The order of the low levels of He₃H₂⁶⁺ (line, R = 1.5 bohr)

Two electrons move in the continuum around fixed nuclei: He(1), H(1), He(2), H(2) and He(3) lie on a line in that order, with spacing R, where R = 1.5. In atomic units Ĥ = h₁ + h₂ + 1/r₁₂, with h = −∇²/2 − 2/r_He(1) − 1/r_H(1) − 2/r_He(2) − 1/r_H(2) − 2/r_He(3). Energies omit the nuclear repulsion, 4·2/1.5 + 1/3 + 2·4/3 + 2·2/4.5 + 4/6 ≈ 9.889. The point group is D∞h, of whose rotations about the z axis only multiples of 45° are used to sort the states. Levels are numbered 1¹Σg⁺, 2¹Σg⁺, … in each sector. How much of their order can be proved?

Bounds are rounded outwards (lower ones down, upper ones up). Gaps come from the printed numbers.

The states of h below −1.69 are counted by the eigenvalues above 1 of its Birman–Schwinger kernel. Expanding that in 1425 Sturmians, with a bound on the rest, shows that eigenvalue number 18 is at most 0.982, so there are only 17: 5×σg + 4×σu + 2×πu + πg + δg. Gaussian orbitals |i⟩ approximate those, and 2×πu + πg + 2×σg + σu more allow for correlation. Bounds on their residuals prove h ≥ Σ eᵢ|i⟩⟨i| − 1.69(1 − P), where P projects on all 26. These are the main ones used below, with their radius about the centre of charge, their mean inverse distance from each kind of centre (which shows where they sit) and their e:

orbital | √⟨r²⟩ | ⟨1/r_He(1)⟩ | ⟨1/r_H(1)⟩ | ⟨1/r_He(2)⟩ | e
1σg | 0.936 | 0.35 | 0.70 | 1.93 | −4.703
1σu | 2.72 | 0.93 | 0.60 | 0.42 | −4.037
2σg | 2.84 | 1.00 | 0.53 | 0.46 | −3.972
2σu | 2.16 | 0.62 | 0.79 | 0.65 | −3.260
3σg | 2.2 | 0.58 | 0.77 | 0.83 | −2.844
1πu | 1.9 | 0.33 | 0.52 | 0.69 | −2.694

Without repulsion a configuration has its bare energy, the sum of its e. A state with an electron outside P is only known to lie above −4.703 − 1.69 = −6.393, a ceiling on every bound from these orbitals. Bazley's projection restores part of the repulsion: by Cauchy–Schwarz, 1/r₁₂ is at least the operator that is (Q r₁₂ Q)⁻¹ on a set Q of configurations and 0 elsewhere, so that replacement lowers every level. Here Q holds all 676 products, and the true Ĥ in the same space gives upper bounds (16 s). Each gap is relative to the level's distance below the one-electron ion at −4.699.

level | leading configuration (uncertified) | its bare energy | lower | upper | gap
1¹Σg⁺ | (1σg)² 57% | −4.703 − 4.703 = −9.406 | −8.507 | −8.467 | 1.1%
1³Σu⁺ | 1σg 1σu 98% | −4.703 − 4.037 = −8.740 | −8.367 | −8.357 | 0.27%
1¹Σu⁺ | 1σg 1σu 96% | −4.703 − 4.037 = −8.740 | −8.334 | −8.322 | 0.33%
1³Σg⁺ | 1σg 2σg 99% | −4.703 − 3.972 = −8.675 | −8.309 | −8.300 | 0.25%
2¹Σg⁺ | 1σg 2σg 54% | −4.703 − 3.972 = −8.675 | −8.177 | −8.115 | 1.8%
3¹Σg⁺ | (1σu)² 55% | −4.037 − 4.037 = −8.074 | −7.805 | −7.798 | 0.23%
2³Σu⁺ | 1σu 2σg 98% | −4.037 − 3.972 = −8.009 | −7.802 | −7.796 | 0.19%
3³Σu⁺ | 1σg 2σu 97% | −4.703 − 3.260 = −7.963 | −7.450 | −7.429 | 0.77%
2¹Σu⁺ | 1σg 2σu 90% | −4.703 − 3.260 = −7.963 | −7.336 | −7.278 | 2.2%
3¹Σu⁺ | 1σu 2σg 70% | −4.037 − 3.972 = −8.009 | −7.183 | −7.107 | 3.2%
4¹Σg⁺ | (2σg)² 36% | −3.972 − 3.972 = −7.944 | −7.181 | −7.111 | 2.9%
2³Σg⁺ | 1σg 3σg 89% | −4.703 − 2.844 = −7.547 | −7.048 | −7.016 | 1.4%
5¹Σg⁺ | 1σg 3σg 56% | −4.703 − 2.844 = −7.547 | −6.951 | −6.872 | 3.6%
3³Σg⁺ | 1σu 2σu 83% | −4.037 − 3.260 = −7.297 | −6.944 | −6.930 | 0.63%
4³Σu⁺ | 2σg 2σu 88% | −3.972 − 3.260 = −7.232 | −6.881 | −6.868 | 0.60%
1³Πu | 1σg 1πu 95% | −4.703 − 2.694 = −7.397 | −6.870 | −6.852 | 0.84%

The same calculation puts every other level at −6.812 or above, so exactly 8·1 + 7·3 + 1·6 = 35 states lie lower, counting each level's spin and spatial degeneracy. The proved order is 1¹Σg⁺ < 1³Σu⁺ < 1¹Σu⁺ < 1³Σg⁺ < 2¹Σg⁺ < {3¹Σg⁺, 2³Σu⁺} < 3³Σu⁺ < 2¹Σu⁺ < {3¹Σu⁺, 4¹Σg⁺} < 2³Σg⁺ < {5¹Σg⁺, 3³Σg⁺, 4³Σu⁺, 1³Πu}, with chains of overlapping enclosures in braces. Within braces, 5¹Σg⁺ lies below 1³Πu; 3³Σg⁺ lies below 4³Σu⁺ and 1³Πu. Repulsion puts 3³Σg⁺ below 1³Πu, although 1σu 2σu starts 0.100 above 1σg 1πu.

Separate Temple–Lehmann bounds with correlated Gaussians narrow 1¹Σg⁺ to [−8.471358, −8.471276], 1³Σu⁺ to [−8.358194, −8.358047], 1¹Σu⁺ to [−8.3234080, −8.3233181], 2¹Σg⁺ to [−8.12268, −8.12254] and 3¹Σg⁺ to [−7.79859, −7.79835].

Where one configuration makes up at least half of both a triplet and a singlet of the same symmetry, the best of these enclosures test Hund's rule. The means are those of the pure configuration in each spin:

configuration | levels | ⟨r₁₂⟩ | ⟨1/r₁₂⟩ | singlet − triplet | lower level
1σg 1σu | 1³Σu⁺, 1¹Σu⁺ | 2.84, 2.63 | 0.395, 0.458 | [0.0346390, 0.0348759] | triplet
1σg 2σg | 1³Σg⁺, 2¹Σg⁺ | 2.88, 2.81 | 0.379, 0.464 | [0.17732, 0.18646] | triplet
1σu 2σg | 2³Σu⁺, 3¹Σu⁺ | 5.20, 1.35 | 0.211, 1.08 | [0.613, 0.695] | triplet
1σg 2σu | 3³Σu⁺, 2¹Σu⁺ | 2.23, 2.00 | 0.544, 0.717 | [0.093, 0.172] | triplet
1σg 3σg | 2³Σg⁺, 5¹Σg⁺ | 2.23, 2.15 | 0.539, 0.738 | [0.065, 0.176] | triplet